A particle in an undecomino with three partitions

· · A · ·
· B C D E
· F G H ·
I J K · ·

A to K are unit squares. Walls of zero thickness stand between C and G, between D and H and between F and J. Bound the lowest eigenvalue λ of the continuum −∇² in the lettered region, with ψ = 0 on its walls. How much does λ rise when one square is removed?

Bounds, including those on each rise, are rounded outwards (lower ones down, upper ones up). Gaps and rises come from the printed bounds.

Enlarging the region lowers λ, so the enclosing 5×4 box gives λ ≥ π²(1/25 + 1/16) ≥ 1.011. Rounding it into a disc of the same area 11 also lowers it (Faber–Krahn), so λ ≥ 2.4048²π/11 ≥ 1.651. Along a wall-to-wall chord of length ℓ, the kinetic energy is at least π²/ℓ² per unit probability. Summed over the axis-parallel chords through a point, 1/ℓ² is 1/16 + 1/4 = 5/16 in B and C; 1/9 + 1/4 = 13/36 in F, G and K; 1/16 + 1 = 17/16 in D and E; 1/9 + 1 = 10/9 in H, I and J; 1/4 + 1 = 5/4 in A. So λ ≥ 5π²/16 ≥ 3.084.

The inscribed 4×1 rectangle BCDE gives λ ≤ 17π²/16 ≤ 10.49. A better trial state mixes the normalized ground states of four rectangles, each extended by zero: u₁ on FGH (3×1, level 10.97), u₂ on IJK (3×1, level 10.97), u₃ on BF (1×2, level 12.34) and u₄ on GK (1×2, level 12.34). Where they overlap, (∫uᵢuⱼ, ∫∇uᵢ·∇uⱼ) is (0.214, 0.767) for u₁u₃ and u₂u₄; (0.429, 1.54) for u₁u₄. These are rounded to the safe side, and ψ = 10u₁ + 4u₂ + 3u₃ + 8u₄ has ∫ψ² ≥ 284.176 and ∫|∇ψ|² ≤ 2514.848, so λ ≤ 8.850.

Hersch's method gives each shared edge its own number p, and adds p∫ψ² over that edge to the energy on one side and −p∫ψ² on the other, which changes nothing in total. Each square then separates into intervals with these Robin coefficients at their ends (∞ at walls), and λ is at least the lowest square's level. The table gives each interval's two coefficients and its ground state, with rounded constants and coordinates measured within the square, and adds up the exact levels, each rounded down.

square | x ends: ground state | y ends: ground state | level ≥
A | (∞, ∞): sin(πx) | (−2.1, ∞): sinh(2.03(1−y)) | 9.86 − 4.12 = 5.74
B | (∞, 0.6): sin(1.88x) | (−0.3, ∞): sin(1.35(1−y)) | 3.53 + 1.82 = 5.35
C | (−0.6, 2.1): sin(0.399(1−x) + 0.19) | (∞, 2.1): sin(2.31y) | 0.15 + 5.33 = 5.48
D | (−2.1, 2.1): exp(−2.1x) | (∞, ∞): sin(πy) | −4.41 + 9.86 = 5.45
E | (−2.1, ∞): sinh(2.03(1−x)) | (∞, ∞): sin(πy) | −4.12 + 9.86 = 5.74
F | (∞, 0): sin(πx/2) | (∞, 0.3): sin(1.74y) | 2.46 + 3.03 = 5.49
G | (0, 2.1): cos(1.09x) | (1, ∞): sin(2.03(1−y)) | 1.19 + 4.11 = 5.30
H | (−2.1, ∞): sinh(2.03(1−x)) | (∞, ∞): sin(πy) | −4.12 + 9.86 = 5.74
I | (∞, −2.1): sinh(2.03x) | (∞, ∞): sin(πy) | −4.12 + 9.86 = 5.74
J | (2.1, −2.1): exp(2.1x) | (∞, ∞): sin(πy) | −4.41 + 9.86 = 5.45
K | (2.1, ∞): sin(2.31(1−x)) | (∞, −1): y | 5.33

Hence λ ≥ 5.30, set by G. Subdividing tightens this. Each row below uses the optimal p on its grid for the lower bound, and Rayleigh–Ritz with piecewise biquadratic functions for the upper one. Graded parts grow as 1:3:5:… from both ends.

parts per side | numbers p | functions | lower | upper | gap/upper | time
1 | 10 | 21 | 5.40 | 7.42 | 27% | 8 ms
2 equal | 64 | 129 | 5.97 | 7.19 | 17% | 20 ms
4 equal | 304 | 609 | 6.40 | 7.05 | 9.2% | 40 ms
8 equal | 1312 | 2625 | 6.65 | 6.99 | 4.9% | 0.1 s
8 graded | 1312 | 2625 | 6.79 | 6.94 | 2.2% | 0.1 s
16 graded | 5440 | 10881 | 6.880 | 6.926 | 0.66% | 0.7 s

The certificate's 5.30 closes 58% of the gap between the chords' 3.084 and the upper bound 6.926.

Removing a square can only raise λ. The same method encloses the new level, here for seven of the squares, favouring the well-occupied ones, beside the (uncertified) probability that each held before. Rises are measured from [6.880, 6.926].

removed | probability | lower | upper | rise
A | 1.4% | 6.951 | 7.025 | 0.36% to 2.2%
B, which cuts off ACDE | 12% | 7.347 | 7.409 | 6.0% to 7.7%
F, which cuts off ABCDE | 19% | 8.068 | 8.101 | 16% to 18%
G, which cuts off H and IJK | 36% | 7.690 | 7.731 | 11% to 13%
H | 2.9% | 7.198 | 7.270 | 3.9% to 5.7%
I | <0.1% | 6.864 | 6.939 | at most 0.86%
K, which cuts off IJ | 15% | 7.388 | 7.447 | 6.6% to 8.3%